²⁰⁰Pb in the i13/2–p3/2–f5/2–p1/2 shell model with pairing and quadrupole forces

²⁰⁰Pb is modelled as 18 neutrons outside an inert ¹⁸²Pb core, in the finite basis of the orbits 0i13/2, 2p3/2, 1f5/2 and 2p1/2 at ε = 0, 0.7, 1 and 1.6 MeV. They interact only through pairing of time-reversed states, with G = 0.12 MeV (so that a J = 0 pair in one orbit gains (j + ½)G), and the force −0.012 MeV·(r₁r₂/b²)² P₂(cos θ₁₂) between distinct nucleons, for oscillator orbitals of length b. Bound the ground-state energy E, the lowest of 81,273 levels.

Bounds are rounded outwards (lower ones down, upper ones up). Gaps come from the printed numbers, and each set of other percentages is rounded to sum to 100%, counting any unlisted rest.

Some diagonal elements of the interaction V, in MeV:
i13/2–i13/2, J = 0, 2, 4, 6, 8, 10, 12: −1.01, −0.14, −0.07, 0.004, 0.07, 0.08, −0.01
i13/2–p3/2, J = 5…8: −0.07, 0.04, 0.07, −0.05
i13/2–f5/2, J = 4…9: −0.10, −0.02, 0.04, 0.07, 0.04, −0.07
p3/2–p3/2, J = 0, 2: −0.34, 0.06
p3/2–f5/2, J = 1…4: −0.07, −0.005, 0.08, −0.02
f5/2–f5/2, J = 0, 2, 4: −0.48, −0.01, 0.06
Between J = 0 pairs in i13/2, p3/2, f5/2, p1/2, V ≈ [−1.01, −0.45, −0.55, −0.32; −0.45, −0.34, −0.32, −0.31; −0.55, −0.32, −0.48, −0.36; −0.32, −0.31, −0.36, −0.12].

Average over all determinants of (i13/2)¹⁴ (p3/2)⁴. Pair counts times means of the unrounded V are 91·0.00355 for i13/2–i13/2 and 6·(−0.00620) for p3/2–p3/2, with a mean of 0 for the other 56 pairs. With Σε = 2.8, this centroid gives E ≤ 3.09.

H is the sum over 153 pairs of V + (ε₁ + ε₂)/17, whose lowest eigenvalues are at least −1.721 (J = 0⁺), −0.164 (J = 0⁺), −0.137 (J = 2⁺), −0.074 (J = 2⁺), −0.074 (J = 4⁺), −0.055 (J = 5⁻), −0.045 (J = 4⁻) and −0.021 (J = 8⁻). So E ≥ 153·(−1.721) ≥ −263.32. By Yang's bound one pair state holds at most 18·10/(2·26) = 45/13 pairs, so filling the multiplets gives E ≥ (45/13)·(−1.721) + (45/13)·(−0.164) + (225/13)·(−0.137) + (225/13)·(−0.074) + (405/13)·(−0.074) + (495/13)·(−0.055) + (405/13)·(−0.045) + (144/13)·(−0.021) ≥ −16.22.

Minimizing ⟨H⟩ over two-body density matrices that obey necessary conditions gives a lower bound. Coupled to good angular momentum, the matrix has 67 entries. D, Q and G require ⟨O†O⟩ ≥ 0 for O = aa, a†a† and a†a, and T1 and T2 require ⟨O†O + OO†⟩ ≥ 0 for a†a†a† and a†a†a, in blocks labelled by the rank and parity of O. Where a row's optimum clearly violates a block not yet imposed, one is named.
conditions | blocks, largest size | E ≥ | gap | violated eigenvalue | time
D | 15, 6 | −263.282 | 15182% | G(1⁺): −12 | 20 ms
DQ | 30, 6 | −42.002 | 2487% | G(1⁺): −3.2 | 30 ms
DG | 35, 9 | 0.040 | 75% | Q(2⁺): −0.37 | 50 ms
DQG | 50, 9 | 0.981 | 21% | T2(5/2⁻): −0.22 | 60 ms
+T1 | 80, 16 | 1.027 | 18% | T2(7/2⁻): −0.12 | 0.1 s
+T2 | 115, 50 | 1.265 | 4.7% | – | 1 s
From above, Hartree–Fock (0.2 s) gives 3.086, seniority 0 (20 states, 10 ms) gives 1.418 and diagonalization in the better parity sector (40,757 states, 6 s) gives 1.347. So 1.265 ≤ E ≤ 1.347 MeV, with the lower bound from the +T2 row, whose own certificate isn't printed. Gaps to that upper bound are shares of 1.743 MeV, the trial state's gain below the centroid.

In the trial state, the DQG certificate's squares make up its gap of 0.366 MeV (Q 60%, G 32%, D 8%). Of its 20 G blocks, these matter most. Listed, from unrounded values, are the lowest eigenvalue at the DQ optimum, the MeV lost if the block is dropped, its squares' value in the trial state, and the main transitions in its leading square.
block | eigenvalue | loss | value | transitions
(1⁺) | −3.16 | 0.91 | 0.01 | 72% i13/2→i13/2, 18% f5/2→f5/2, 8% p3/2→p3/2
(3⁺) | −2.67 | 0.26 | 0.01 | 99% i13/2→i13/2
(5⁻) | −1.78 | 0.050 | 0.01 | 60% p3/2→i13/2, 26% f5/2→i13/2, 11% i13/2→p3/2
(6⁻) | −2.08 | 0.043 | 0.02 | 77% p1/2→i13/2, 16% p3/2→i13/2
(5⁺) | −2.26 | 0.034 | 0.004 | 100% i13/2→i13/2
(2⁺) | −2.67 | 0.024 | 0.04 | 60% p1/2→f5/2, 13% f5/2→p1/2, 13% f5/2→p3/2
(4⁻) | −1.78 | 0.014 | 0.01 | 90% f5/2→i13/2, 10% i13/2→f5/2
(7⁻) | −2.08 | 0.0064 | 0.01 | 76% p1/2→i13/2, 16% f5/2→i13/2, 5% p3/2→i13/2

The orbits' occupations (uncertified), and the number of pairs in the fullest J = 0 state, with I the total spin:
optimum | i13/2 | p3/2 | f5/2 | p1/2 | pairs | ⟨I²⟩
DQ | 10.71 | 2.61 | 3.74 | 0.95 | 28.33 | −1117.5
DQG | 12.43 | 2.41 | 2.72 | 0.44 | 2.65 | 0.007
+T1 | 12.25 | 2.52 | 2.80 | 0.43 | 2.67 | 0.0
+T2 | 12.53 | 2.54 | 2.60 | 0.32 | 2.60 | 0.6
Hartree–Fock | 14.00 | 4.00 | 0 | 0 | 1.00 | 0
seniority 0 | 12.68 | 2.53 | 2.50 | 0.29 | 2.61 | 0
diagonalization | 12.60 | 2.53 | 2.57 | 0.30 | 2.60 | 0

With ⟨H⟩ ≤ 1.35 added, the last rung proves that the lowest state has, on average, 11.90 to 13.11 nucleons in i13/2, 1.99 to 3.09 in p3/2, 1.94 to 3.25 in f5/2 and 0.10 to 0.63 in p1/2. So p3/2 holds at least 0.91 fewer than the 4 of simple filling.